Pairing of 19 active protons in the orbits above ¹³²Sn: quasi-spin bounds

Above a frozen core, the model keeps five levels (g7/2, d5/2, d3/2, h11/2, s1/2) at ε = 0, 1, 2.4, 2.8, 3 MeV, with room for 4, 3, 2, 6, 1 time-reversed pairs. Of the 19 protons, one in g7/2 stays unpaired (seniority 1), and its fixed energy 0 is left out. With p_j pairs in level j, and S₊ = Σ S_j₊ creating a pair in any state,
H = 2 p₂ + 4.8 p₃ + 5.6 p₄ + 6 p₅ − G S₊S₋, G = 0.3 MeV.
Bound the lowest energy E in this sector.

Bounds are rounded outwards (lower ones down, upper ones up), and the terms that go into them to the safe side. Gaps come from the printed numbers, unless stated otherwise.

Blocking leaves Ω = 3, 3, 2, 6, 1 places for 9 pairs. The levels are quasi-spins 3/2, 3/2, 1, 3, 1/2, with S_j₊S_j₋ = p_j(Ω_j − p_j + 1). The Fermi sea p = (3, 3, 2, 1, 0) gives E ≤ 21.2 − 0.3·(3·1 + 3·1 + 2·1 + 1·6) = 17. The total quasi-spin is ≤ 15/2, so its Casimir gives S₊S₋ ≤ 9·7 = 63 and E ≥ 21.2 − 0.3·63 = 2.3. The state φ that attains 63 fills each level to 3/5, and has energy (3/5)·55.2 − 18.9 ≤ 14.22.

Schur complement. The state φ draws 9 of 15 places without replacement, so its energy variance is (9·6/14)·[282.24/15 − (55.2/15)²] ≤ 20.342. Orthogonal to φ the quasi-spin is ≤ 13/2, so S₊S₋ ≤ 8·6 and H ≥ 21.2 − 0.3·48 = 6.8. The lower root of (14.22 − E)(6.8 − E) = 20.342 gives E ≥ 4.66.

Cauchy–Schwarz. Here the hole ordering S₊S₋ = S₋S₊ + 3 does better. With weights w = 0.13, 0.18, 0.17, 0.4, 0.12 of sum 1, S₋S₊ ≤ Σ S_j₋S_j₊/w_j, so H ≥ Σ f_j(p_j) − 0.9 with convex f_j:
f₁ = −(0.3/0.13)(p + 1)(3 − p), increments −2.31, 2.31, 6.92
f₂ = 2 p − (0.3/0.18)(p + 1)(3 − p), increments 0.33, 3.67, 7.00
f₃ = 4.8 p − (0.3/0.17)(p + 1)(2 − p), increments 4.80, 8.33
f₄ = 5.6 p − (0.3/0.4)(p + 1)(6 − p), increments 2.60, 4.10, 5.60, 7.10, 8.60, 10.10
f₅ = 6 p − (0.3/0.12)(p + 1)(1 − p), increments 8.50
The 9 smallest increments end at 6.92 (next: 7.00) and give p = (3, 2, 1, 3, 0), so E ≥ 0 − 1 + 1.27 + 7.8 − 2.5 − 0.9 ≥ 4.67.

Two-level pieces. Write H as a sum of four pieces, each with one step of the spectrum and a share of G, so that E is at least the sum of their minima. With q pairs above level k, a piece is tridiagonal in q, for two quasi-spins that Perron–Frobenius makes maximal.
k | piece | quasi-spins | q | lowest ≥
1 | 2 q − 0.057 S₊S₋ | 3/2, 6 | 6 to 9 | 9.232
2 | 2.8 q − 0.18 S₊S₋ | 3, 9/2 | 3 to 9 | 1.322
3 | 0.8 q − 0.06 S₊S₋ | 4, 7/2 | 1 to 7 | −1.108
4 | 0.4 q − 0.003 S₊S₋ | 7, 1/2 | 0 to 1 | −0.164
Piece 1 has diagonal (9.435, 11.378, 13.549, 15.948) and off-diagonal −0.057·(√126, √160, √108). Shifted by −9.232, its pivots are 0.203, 0.129, 0.299, 5.5 > 0.
Piece 2 has diagonal (3.54, 5.08, 7.34, 10.32, 14.02, 18.44, 23.58) and off-diagonal −0.18·(12, √250, √288, √252, √160, √54). Shifted by −1.322, its pivots are 2.22, 1.65, 1.12, 0.683, 0.744, 10.1, 22 > 0.
Piece 4 has diagonal (−0.162, 0.229) and off-diagonal −0.003·(√54). Shifted by 0.164, its pivots are 0.00200, 0.15 > 0.
Summing all four, E ≥ 9.28.

Barta. No off-diagonal element of H is positive, so E is at least the least local energy Hψ/ψ of any ψ > 0. With the amplitude Π x_j^p_j on each placement of the 9 pairs, Hψ/ψ = Σ 2ε_j p_j − G[9 + (Σ p_j/x_j)(Σ (Ω_j − p_j) x_j)]. For x = 1, 0.84, 0.49, 0.39, 0.35, the five lowest of the 82 fillings p and the highest are
(3, 3, 2, 1, 0): 21.2 − 0.3·(9 + 13.2172·2.3) ≥ 9.38
(3, 3, 0, 3, 0): 22.8 − 0.3·(9 + 14.264·2.5) ≥ 9.40
(3, 3, 1, 2, 0): 22 − 0.3·(9 + 13.741·2.4) ≥ 9.40
(3, 3, 0, 2, 1): 23.2 − 0.3·(9 + 14.557·2.54) ≥ 9.40
(3, 3, 2, 0, 1): 21.6 − 0.3·(9 + 13.511·2.34) ≥ 9.41
(0, 3, 2, 4, 0): 38 − 0.3·(9 + 17.9095·4.13) ≥ 13.11
So E ≥ 9.38.

The projected BCS state (S₁₊ + 0.72 S₂₊ + 0.38 S₃₊ + 0.31 S₄₊ + 0.28 S₅₊)⁹|blocked⟩/9! has a squared norm of about 0.0389, the t⁹ coefficient of (1 + t)³ (1 + 0.5184 t)³ (1 + 0.1444 t)² (1 + 0.0961 t)⁶ (1 + 0.0784 t). It has ⟨p⟩ ≈ 2.69, 2.44, 1.04, 2.47, 0.360 and, from unrounded values, Σ 2ε_j⟨p_j⟩ ≤ 25.89139 and ⟨S₊S₋⟩ ≥ 52.18233, so E ≤ 25.89139 − 0.3·52.18233 ≤ 10.2367. Barta's least and greatest local energies Hψ/ψ for a converged ψ > 0 (82 components, 10 ms) give 10.2310 ≤ E ≤ 10.2311, with ⟨p⟩ ≈ 2.69, 2.44, 1.04, 2.46, 0.360. That upper bound is a gain of 6.7689 MeV on the sea, of which this projected state misses 0.083%.

The column G = 0.3 gives the gap from each lower bound above to 10.2311, as a share of that gain. The other two use their own gains, and retuned, unrounded bounds.
method | G = 0.075 | G = 0.3 | G = 1.2 | time
Casimir | 739% | 117% | 23% | <1 ms
Schur | 856% | 82% | 2.7% | <1 ms
Cauchy–Schwarz | 190% | 82% | 56% | 60 ms
two-level pieces | 108% | 14% | 0.79% | 80 ms
Barta | 58% | 13% | 0.96% | 30 ms